One electron on the bare nuclei of C₄H₃FN₂ (SMILES Fc1ncccn1)

The 10 nuclei of C₄H₃FN₂ are fixed by this idealized Z-matrix, in bohr and degrees:
F1
C2 F1 2.53
N3 C2 2.54 F1 117
C4 N3 2.54 C2 116 F1 180
C5 C4 2.6 N3 123.5 C2 0
C6 C5 2.6 C4 115.5 N3 0
N7 C6 2.54 C5 123.5 C4 0
H8 C4 2.05 N3 115.5 C2 180
H9 C5 2.04 C4 122 N3 180
H10 C6 2.05 C5 121 C4 180
One nonrelativistic electron in ℝ³ has H = −½Δ − Σ Zᵢ/rᵢ in atomic units. We enclose the deepest levels of this ion, C₄H₃FN₂⁴⁹⁺.

Bounds are rounded outwards (lower ones down, upper ones up). Percentages come from the printed numbers.

Near a nucleus Z, the other 9 attract by Φ + U₁ + U₂ + …, where the multipole Uₗ has the angular mean square (Mₗrˡ)²/(2l+1), so M₁ is the field. Its 1s level should be near e = −Z²/2 − Φ. Distances are shown rounded, but all sums use them unrounded.
F1: Φ = 6/2.53 + 7/4.32 + 2×6/6.61 + 6/7.62 + 7/4.33 + 1/8.21 + 1/9.66 + 1/8.22 ≈ 8.558, so e ≈ −49.058. The fields, 0.94 from C2, 0.37 from N3, 0.37 from N7, 0.14 from C4 and 5 more, combine to M₁ = 1.97; M₂ = 0.527 and M₃ = 0.165.
C2: Φ = 9/2.53 + 7/2.54 + 6/4.31 + 6/5.09 + 6/4.30 + 7/2.53 + 1/6.14 + 1/7.13 + 1/6.13 ≈ 13.508, so e ≈ −31.508. The fields, 1.4 from F1, 1.1 from N7, 1.1 from N3, 0.32 from C6 and 5 more, combine to M₁ = 0.439; M₂ = 0.825 and M₃ = 0.433.
N3: Φ = 9/4.32 + 2×6/2.54 + 6/4.53 + 6/5.13 + 7/4.51 + 1/3.89 + 1/6.38 + 1/7.17 ≈ 11.408, so e ≈ −35.908. The fields, 0.93 from C2, 0.93 from C4, 0.48 from F1, 0.34 from N7 and 5 more, combine to M₁ = 1.86; M₂ = 0.600 and M₃ = 0.251.
C4: Φ = 9/6.61 + 6/4.31 + 7/2.54 + 6/2.6 + 6/4.40 + 7/5.13 + 1/2.05 + 1/4.07 + 1/6.30 ≈ 11.441, so e ≈ −29.441. The fields, 1.1 from N3, 0.89 from C5, 0.32 from C2, 0.31 from C6 and 5 more, combine to M₁ = 1.71; M₂ = 0.595 and M₃ = 0.286.
C5: Φ = 9/7.62 + 6/5.09 + 2×7/4.53 + 2×6/2.6 + 2×1/4.06 + 1/2.04 ≈ 11.051, so e ≈ −29.051. The fields, 0.89 from C4, 0.89 from C6, 0.34 from N3, 0.34 from N7 and 5 more, combine to M₁ = 1.70; M₂ = 0.526 and M₃ = 0.256.
C6: Φ = 9/6.61 + 6/4.30 + 7/5.13 + 6/4.40 + 6/2.6 + 7/2.54 + 1/6.30 + 1/4.08 + 1/2.05 ≈ 11.441, so e ≈ −29.441. The fields, 1.1 from N7, 0.89 from C5, 0.32 from C2, 0.31 from C4 and 5 more, combine to M₁ = 1.71; M₂ = 0.595 and M₃ = 0.286.
N7: Φ = 9/4.33 + 6/2.53 + 7/4.51 + 6/5.13 + 6/4.53 + 6/2.54 + 1/7.17 + 1/6.38 + 1/3.89 ≈ 11.410, so e ≈ −35.910. The fields, 0.93 from C2, 0.93 from C6, 0.48 from F1, 0.34 from N3 and 5 more, combine to M₁ = 1.87; M₂ = 0.601 and M₃ = 0.252.

Cutting space into disjoint balls and their exterior, with Neumann conditions, lowers every level. For a nucleus alone in a ball of radius d, the slopes of hydrogen's regular s and p solutions at Zd give floors, in units of Z²: F (d = 1.1) has its first two levels above −0.501×81 and −0.142×81; N (d = 0.8) has its first two levels above −0.503×49 and −0.181×49; C (d = 0.8) has its first two levels above −0.509×36 and −0.193×36; H (d = 0.6) has no level under −2.557. In C2's ball the others attract by at most Σ Z/(distance − 0.8) ≈ 9/1.73 + 7/1.74 + 6/3.51 + 6/4.29 + 6/3.50 + 7/1.73 + 1/5.34 + 1/6.33 + 1/5.33, which rounds up to 18.7. The exterior's potential is harmonic, so it is lowest on some ball's surface. For each ball, here are that attraction, the floors under its first two levels, and the floor under the potential on its surface.
ball | others | first | second | surface
F1 | 12.1 | −52.7 | −23.7 | −20.3
C2 | 18.7 | −37.1 | −25.7 | −26.2
N3 | 15.0 | −39.7 | −23.9 | −23.8
C4, C6 | 15.2 | −33.6 | −22.2 | −22.7
C5 | 14.6 | −33.0 | −21.6 | −22.1
N7 | 15.1 | −39.8 | −24.0 | −23.9
H8 (the worst H) | 12.8 | −15.4 | – | −14.5
So at most 7 levels lie under ρ = −26.2, set by C2's surface, and the ground energy is at least −52.7, against −1250 for the united atom.

With that count, Temple's lower bound lies about σ²/(−26.2 − e) under the energy of a trial function with variance σ². A plain 1s has σ² ≈ M₁²/Z² + 9M₂²/2Z⁴ + 45M₃²/Z⁶. The factor 1 + Σ Uₗ(1/(lZ²) + r/((l+1)Z)), over l ≤ L, cancels those multipoles and gains about 9M₁²/4Z⁴ + 15M₂²/2Z⁶ + 525M₃²/8Z⁸.
F1: σ² ≈ 1.97²/81 + 0.527²/1458 + 0.165²/11810 ≈ 0.048, and with every remainder bounded it is at most 0.049, costing 0.049/22.9 = 0.0021. Polarizing gains 0.0013 + 3.9×10⁻⁶ + 4.2×10⁻⁸, and leaves σ² ≤ 0.00028, 1.8×10⁻⁵, 1.4×10⁻⁵ for L = 1, 2, 3.
C2: σ² ≈ 0.439²/36 + 0.825²/288 + 0.433²/1037 ≈ 0.0079, and with every remainder bounded it is at most 0.0081, costing 0.0081/5.31 = 0.0015. Polarizing gains 0.00033 + 0.00011 + 7.3×10⁻⁶, and leaves σ² ≤ 0.0027, 0.00023, 2.3×10⁻⁵ for L = 1, 2, 3.
N3: σ² ≈ 1.86²/49 + 0.600²/534 + 0.251²/2614 ≈ 0.071, and with every remainder bounded it is at most 0.072, costing 0.072/9.71 = 0.0074. Polarizing gains 0.0032 + 2.3×10⁻⁵ + 7.2×10⁻⁷, and leaves σ² ≤ 0.00083, 0.00012, 8.3×10⁻⁵ for L = 1, 2, 3.
C4: σ² ≈ 1.71²/36 + 0.595²/288 + 0.286²/1037 ≈ 0.083, and with every remainder bounded it is at most 0.084, costing 0.084/3.24 = 0.026. Polarizing gains 0.0051 + 5.7×10⁻⁵ + 3.2×10⁻⁶, and leaves σ² ≤ 0.0018, 0.00035, 0.00024 for L = 1, 2, 3.
C5: σ² ≈ 1.70²/36 + 0.526²/288 + 0.256²/1037 ≈ 0.081, and with every remainder bounded it is at most 0.082, costing 0.082/2.85 = 0.029. Polarizing gains 0.0050 + 4.4×10⁻⁵ + 2.6×10⁻⁶, and leaves σ² ≤ 0.0016, 0.00031, 0.00022 for L = 1, 2, 3.
C6: σ² ≈ 1.71²/36 + 0.595²/288 + 0.286²/1037 ≈ 0.083, and with every remainder bounded it is at most 0.084, costing 0.084/3.24 = 0.026. Polarizing gains 0.0051 + 5.7×10⁻⁵ + 3.2×10⁻⁶, and leaves σ² ≤ 0.0018, 0.00035, 0.00024 for L = 1, 2, 3.
N7: σ² ≈ 1.87²/49 + 0.601²/534 + 0.252²/2614 ≈ 0.072, and with every remainder bounded it is at most 0.073, costing 0.073/9.71 = 0.0075. Polarizing gains 0.0033 + 2.3×10⁻⁵ + 7.2×10⁻⁷, and leaves σ² ≤ 0.00083, 0.00012, 8.4×10⁻⁵ for L = 1, 2, 3.

Lehmann's method treats the 7 functions together: if (H−λ)(H−ρ) is negative on the span of m of them, m levels lie between λ and ρ. Terms between sites are bounded by Cauchy–Schwarz. This and Ritz's upper bounds take 1.0 s of interval arithmetic. The table has each level's enclosure without polarization, its widths before rounding as L grows, and the best enclosure.
level | near | L=0 | widths at L=1, 2, 3 | best | width/Φ
1 | F1 | [−49.0597, −49.0575] | 1×10⁻⁵, 7×10⁻⁷, 5×10⁻⁷ | [−49.0588753, −49.0588747] | 7×10⁻⁶%
2 | N7 | [−35.9178, −35.9102] | 8×10⁻⁵, 1×10⁻⁵, 8×10⁻⁶ | [−35.913575, −35.913567] | 7×10⁻⁵%
3 | N3 | [−35.9152, −35.9077] | 8×10⁻⁵, 1×10⁻⁵, 7×10⁻⁶ | [−35.911043, −35.911034] | 8×10⁻⁵%
4 | C2 | [−31.5099, −31.5083] | 0.0005, 4×10⁻⁵, 5×10⁻⁶ | [−31.508777, −31.508771] | 4×10⁻⁵%
5 | C4 | [−29.467, −29.440] | 0.0006, 0.0001, 7×10⁻⁵ | [−29.44616, −29.44608] | 0.0007%
6 | C6 | [−29.467, −29.440] | 0.0006, 0.0001, 7×10⁻⁵ | [−29.44585, −29.44577] | 0.0007%
7 | C5 | [−29.080, −29.050] | 0.0005, 0.0001, 8×10⁻⁵ | [−29.05574, −29.05565] | 0.0008%

Only the rounding of the Z-matrix makes Φ differ within {N3, N7} and {C4, C6}, which symmetry would make equivalent. The C levels spread over at least 2.45, from C2 up to C5. To more digits C6's e is in [−29.4406143, −29.4406142], so level 6 lies between 0.00515 and 0.00524 below it. The balls' −52.7 was 7.4% too low.